Bounds on He₃H₂⁶⁺ (trigonal bipyramid, R = 1.5 bohr) carried over from other molecules

Two electrons move in the continuum around fixed nuclei: H(1) and H(2) are the poles of a trigonal bipyramid with every edge R, and He(1), He(2) and He(3) go round its equator, where R = 1.5. In atomic units Ĥ = h₁ + h₂ + 1/r₁₂, with h = −∇²/2 − 1/r_H(1) − 1/r_H(2) − 2/r_He(1) − 2/r_He(2) − 2/r_He(3). Energies omit the nuclear repulsion, 6·2/1.5 + 3·4/1.5 + 1/2.449 ≈ 16.408. The point group is D3h, with H(1) at (0, 0, 1.22) and He(1) at (0.87, 0, 0) and the others placed by symmetry. How well do certified results for other charges and sizes bound the energy E of its lowest singlet and triplet, with no new integral?

Bounds are rounded outwards (lower ones down, upper ones up), with L/κ and its weighted sum rounded down and the cost of missing charge up. Percentages come from the printed numbers.

Let another molecule have the certified lower bound L, and fit on some of these centres when enlarged κ times. Scaling gives κT − ΣZ/r + 1/r₁₂ ≥ L/κ with its charges Z, where T is the kinetic energy. Averaging over equivalent placings shares those charges out. From a library of solved molecules of comparable charge and size, a linear program picks some, with weights w that use no more repulsion than Ĥ has (Σw ≤ 1), and leave a share t = 1 − Σwκ ≥ 0 of T. If charges totalling z are missing once w is rounded down, they and tT are bounded like a hydrogenic atom, which costs z²/t for singlets and 5z²/(8t) for triplets. Then E is at least Σ wL/κ less that cost. Each row names a molecule, its charges and the centres that it is put on, and κ is the first two centres' distance here over that in the molecule (rounded up if irrational).

singlets of diatomics | L | κ | Z at H(1) | Z at He(1) | L/κ | w
Li₂⁴⁺ (3, 3) on He(1), He(2) | −11.539 | 1.5/2 = 0.75 | 0 | 2 | −15.386 | 0.224
Be₂⁶⁺ (4, 4) on He(1), He(2) | −20.757 | 1.5/1.5 = 1 | 0 | 8/3 | −20.757 | 0.581
B₂⁸⁺ (5, 5) on H(1), H(2) | −29.508 | 2.44949/2 ≈ 1.22475 | 5 | 0 | −24.094 | 0.162
C₂¹⁰⁺ (6, 6) on H(1), H(2) | −43.354 | 2.44949/1.5 ≈ 1.633 | 6 | 0 | −26.549 | 0.03
weighted sum |  | 0.9963995 | 0.99 | 749/375 | −20.2060 | 0.997

With z = 2·0.01 + 3·1/375 and t = 0.0036005, E ≥ −20.2060 − 0.2178 = −20.4238.

singlets of up to four centres | L | κ | Z at H(1) | Z at He(1) | L/κ | w
He₄⁶⁺ (2, 2, 2, 2) on H(1), He(1), He(2), He(3) | −14.802 | 1.5/1.25 = 1.2 | 1 | 2 | −12.335 | 5/9
He₄⁶⁺ (2, 2, 2, 2) on H(1), He(1), He(2), He(3) | −10.481 | 1.5/2 = 0.75 | 1 | 2 | −13.975 | 4/9
weighted sum |  | 1 | 1 | 2 | −13.0639 | 1

No charge is missing, so E ≥ −13.0639.

singlets of up to five centres | L | κ | Z at H(1) | Z at He(1) | L/κ | w
H₅³⁺ (1, 1, 1, 1, 1) on H(1), H(2), He(1), He(2), He(3) | −3.726 | 2.44949/4.898979 ≈ 0.5 | 1 | 1 | −7.452 | 20/43
He₅⁸⁺ (2, 2, 2, 2, 2) on H(1), H(2), He(1), He(2), He(3) | −18.183 | 2.44949/2.041241 ≈ 1.2 | 2 | 2 | −15.153 | 10/43
Be₃¹⁰⁺ (4, 4, 4) on He(1), He(2), He(3) | −38.735 | 1.5/0.8 = 1.875 | 0 | 4 | −20.659 | 10/43
He₄⁶⁺ (2, 2, 2, 2) on H(1), He(1), He(2), He(3) | −10.481 | 1.5/2 = 0.75 | 1 | 2 | −13.975 | 3/43
weighted sum |  | 1 | 1 | 2 | −12.7695 | 1

No charge is missing, so E ≥ −12.7695. From above, the library's best singlet trial function for this shape, that of He₅⁸⁺ (2, 2, 2, 2, 2) on H(1), H(2), He(1), He(2), He(3), with κ = 1.2, has T ≤ 4.040, 1/r₁₂ ≤ 1.076 and Σ1/r ≥ 2.008 at H(1)/H(2) and 2.544 at He(1)/He(2)/He(3), so E ≤ 4.040/1.2² + (1.076 − 2·2.008 − 6·2.544)/1.2 ≤ −12.364.

triplets of diatomics | L | κ | Z at H(1) | Z at He(1) | L/κ | w
Li₂⁴⁺ (3, 3) on He(1), He(2) | −11.508 | 1.5/2 = 0.75 | 0 | 2 | −15.344 | 0.224
Be₂⁶⁺ (4, 4) on He(1), He(2) | −20.686 | 1.5/1.5 = 1 | 0 | 8/3 | −20.686 | 0.581
B₂⁸⁺ (5, 5) on H(1), H(2) | −29.508 | 2.44949/2 ≈ 1.22475 | 5 | 0 | −24.094 | 0.162
C₂¹⁰⁺ (6, 6) on H(1), H(2) | −43.352 | 2.44949/1.5 ≈ 1.633 | 6 | 0 | −26.548 | 0.03
weighted sum |  | 0.9963995 | 0.99 | 749/375 | −20.1553 | 0.997

With z = 2·0.01 + 3·1/375 and t = 0.0036005, E ≥ −20.1553 − 0.1361 = −20.2914.

triplets of up to four centres | L | κ | Z at H(1) | Z at He(1) | L/κ | w
He₄⁶⁺ (2, 2, 2, 2) on H(1), He(1), He(2), He(3) | −13.030 | 1.5/1.25 = 1.2 | 1 | 2 | −10.859 | 5/9
He₄⁶⁺ (2, 2, 2, 2) on H(1), He(1), He(2), He(3) | −9.861 | 1.5/2 = 0.75 | 1 | 2 | −13.148 | 4/9
weighted sum |  | 1 | 1 | 2 | −11.8764 | 1

No charge is missing, so E ≥ −11.8764.

triplets of up to five centres | L | κ | Z at H(1) | Z at He(1) | L/κ | w
H₅³⁺ (1, 1, 1, 1, 1) on H(1), H(2), He(1), He(2), He(3) | −3.486 | 2.44949/4.898979 ≈ 0.5 | 1 | 1 | −6.972 | 20/43
He₅⁸⁺ (2, 2, 2, 2, 2) on H(1), H(2), He(1), He(2), He(3) | −16.543 | 2.44949/2.041241 ≈ 1.2 | 2 | 2 | −13.786 | 10/43
Be₃¹⁰⁺ (4, 4, 4) on He(1), He(2), He(3) | −35.182 | 1.5/0.8 = 1.875 | 0 | 4 | −18.764 | 10/43
He₄⁶⁺ (2, 2, 2, 2) on H(1), He(1), He(2), He(3) | −9.861 | 1.5/2 = 0.75 | 1 | 2 | −13.148 | 3/43
weighted sum |  | 1 | 1 | 2 | −11.7299 | 1

No charge is missing, so E ≥ −11.7299. From above, the library's best triplet trial function for this shape, that of He₂H₃⁵⁺ (1, 1, 2, 2, 1) on H(1), H(2), He(1), He(2), He(3), with κ = 1, has T ≤ 4.770, 1/r₁₂ ≤ 0.663 and Σ1/r ≥ 1.391 at H(1)/H(2), 2.772 at He(1)/He(2) and 1.463 at He(3), so E ≤ 4.770 + (0.663 − 2·1.391 − 4·2.772 − 2·1.463) ≤ −11.363.

Solving this system directly shows the losses. In brackets is each bound's distance from the direct upper bound, relative to the ionization energy (the ion's ground energy, from a separate trial function, less this level's upper bound: −6.786 + 12.591 = 5.805 for ¹A₁′, −6.786 + 11.506 = 4.720 for ³E′):

spin | direct enclosure | direct, without electron repulsion | carried lower bounds | carried upper bound
singlet | [−12.591836, −12.591644] | −13.574 (17%) | −20.4238 (135%), −13.0639 (8.1%), −12.7695 (3.1%) | −12.364 (3.9%)
triplet | [−11.507095, −11.506449] | −12.203 (15%) | −20.2914 (186%), −11.8764 (7.8%), −11.7299 (4.7%) | −11.363 (3.0%)

The carried bounds alone put the triplet at least 0.6341 above the singlet.